Consistent marginals for a spin-½ Heisenberg strip with three sites and one pentagon per cell

Each cell n ∈ ℤ has spins aₙ, bₙ and cₙ of length ½ (ħ = 1), and

H = Σₙ [−aₙ·cₙ − bₙ·aₙ₊₁ + 0.5 aₙ·aₙ₊₁ − cₙ·bₙ₊₁].

Bound the ground-state energy per cell, e, by requiring a cluster's density matrix to look translation invariant.

Gaps and percentages come from the printed, rounded numbers.

On the consecutive sites a₁, b₁, c₁, a₂, b₂ (written a₁…b₂), sharing each term equally among its copies gives

K = −a₁·c₁ − b₁·a₂ + (1/2) a₁·a₂ − c₁·b₂,

whose translates add up to H. The sectors of K begin at −0.996674 for total spin ½ (5 multiplets), −0.914 for 3/2 (4) and −0.625 for 5/2 (1). So e ≥ −0.99668 (bounds are verified and rounded outwards). Averaged over translations, the true state has the same reduced density matrix (marginal) on a₁b₁ and a₂b₂, and minimizing ⟨K⟩ under that condition raises the bound to −0.99103. To see what matters, each row below requires one more operator to have the same mean on all its copies in the cluster. Each was picked for its gain and simplicity, from up to 13 tried at that step. Any last rows that gained almost nothing are left out.

operator | copies' means in the previous optimal density matrix | e ≥ | part of the full gain so far
aₙ·bₙ | −0.372, −0.299 | −0.99103 | 100%

The multipliers of these conditions add terms that cancel between translates. Rounded, they give the certificate

K′ = −a₁·c₁ − b₁·a₂ + 0.5 a₁·a₂ − c₁·b₂ − 0.15 a₁·b₁ + 0.15 a₂·b₂.

The sectors of K′ begin at −0.991031 for total spin ½, −0.913 for 3/2 and −0.625 for 5/2. So e ≥ −0.99104. The last row's −0.99103 uses the multipliers before rounding, in a separate certificate.

On a₁…a₃, equal shares give −0.95203, and equal marginals on a₁…a₂ and a₂…a₃ give −0.94898.

operator | copies' means in the previous optimal density matrix | e ≥ | part of the full gain so far
aₙ·bₙ | −0.364, −0.312 | −0.95049 | 50%
cₙ·aₙ₊₁ | −0.312, −0.360 | −0.94920 | 93%

Rounded, the multipliers of these conditions give

K″ = −0.5 a₁·c₁ − 0.5 a₂·c₂ − 0.5 b₁·a₂ − 0.5 b₂·a₃ + 0.25 a₁·a₂ + 0.25 a₂·a₃ − c₁·b₂ − 0.05 a₁·b₁ + 0.05 a₂·b₂ + 0.05 c₁·a₂ − 0.05 c₂·a₃.

The sectors of K″ begin at −0.94921 for total spin ½, −0.912 for 3/2, −0.835 for 5/2 and −0.625 for 7/2. So e ≥ −0.94921. The last row's −0.94920 uses the multipliers before rounding, and the full −0.94898 uses all the conditions, in separate certificates.

Matrix-product states of bond dimension χ give e ≤ −0.901 (χ = 2), −0.908 (χ = 4), −0.911 (χ = 8) and −0.912 (χ = 16 to 32). The best product state found has −0.8750, so the correlation energy is about 0.0370. The table's three lower bounds impose no condition, equal means for the terms of H, and equal marginals. The gap from the third to −0.912 is given relative to the correlation energy.

best cluster tried of each length | states | no condition | terms of H | marginals | gap | time
a₁…b₂ | 32 | −0.99668 | −0.99668 | −0.99103 | 214% | 0.04 s
a₁…c₂ | 64 | −0.993 | −0.99103 | −0.99103 | 214% | 0.05 s
a₁…a₃ | 128 | −0.95203 | −0.952 | −0.94898 | 99.9% | 0.07 s
a₁…b₃ | 256 | −0.952 | −0.952 | −0.947 | 95% | 0.1 s
a₁…c₃ | 512 | −0.945 | −0.945 | −0.936 | 65% | 0.2 s
b₁…b₄ | 1024 | −0.945 | −0.944 | −0.934 | 59% | 0.2 s
b₁…c₄ | 2048 | −0.939 | −0.939 | −0.928 | 43% | 0.7 s
a₁…c₄ | 4096 | −0.938 | −0.934 | −0.928 | 43% | 7 s

Hence −0.928 ≤ e ≤ −0.912. The lower bound comes from the marginals on b₁…c₄, by a separate certificate that is not printed. On a₁…c₄, operators outside H close 27% of the gap left at −0.934.

uncertified mean | optimum on 5 spins | on 12 | trial state
aₙ·cₙ | 0.236 | 0.245 | 0.243
bₙ·aₙ₊₁ | 0.236 | 0.245 | 0.243
aₙ·aₙ₊₁ | −0.539 | −0.374 | −0.356
cₙ·bₙ₊₁ | 0.250 | 0.250 | 0.249
aₙ·bₙ | −0.342 | −0.308 | −0.290

The optimum has entropy 1.00 bits on a₁…b₂ but 1.62 on a₁b₁, a drop that no translation-invariant state can have. On a₁…c₄ the drop is 2.0 bits.

With coefficient g on O = aₙ·cₙ + bₙ·aₙ₊₁ + cₙ·bₙ₊₁, equal marginals within b₁…b₄ and freshly optimized trial states with χ ≤ 16 give:

g | e ≥ | e ≤ | product state | gap | ⟨O⟩ at the optimum | in the trial state
−0.25 | −0.389 | −0.373 | −0.313 | 27% | 0.684 | 0.681
−0.5 | −0.566 | −0.548 | −0.500 | 38% | 0.725 | 0.716
−1 | −0.934 | −0.912 | −0.8750 | 59% | 0.742 | 0.735
−1.5 | −1.306 | −1.281 | −1.250 | 81% | 0.746 | 0.741
−2 | −1.680 | −1.653 | −1.625 | 96% | 0.748 | 0.744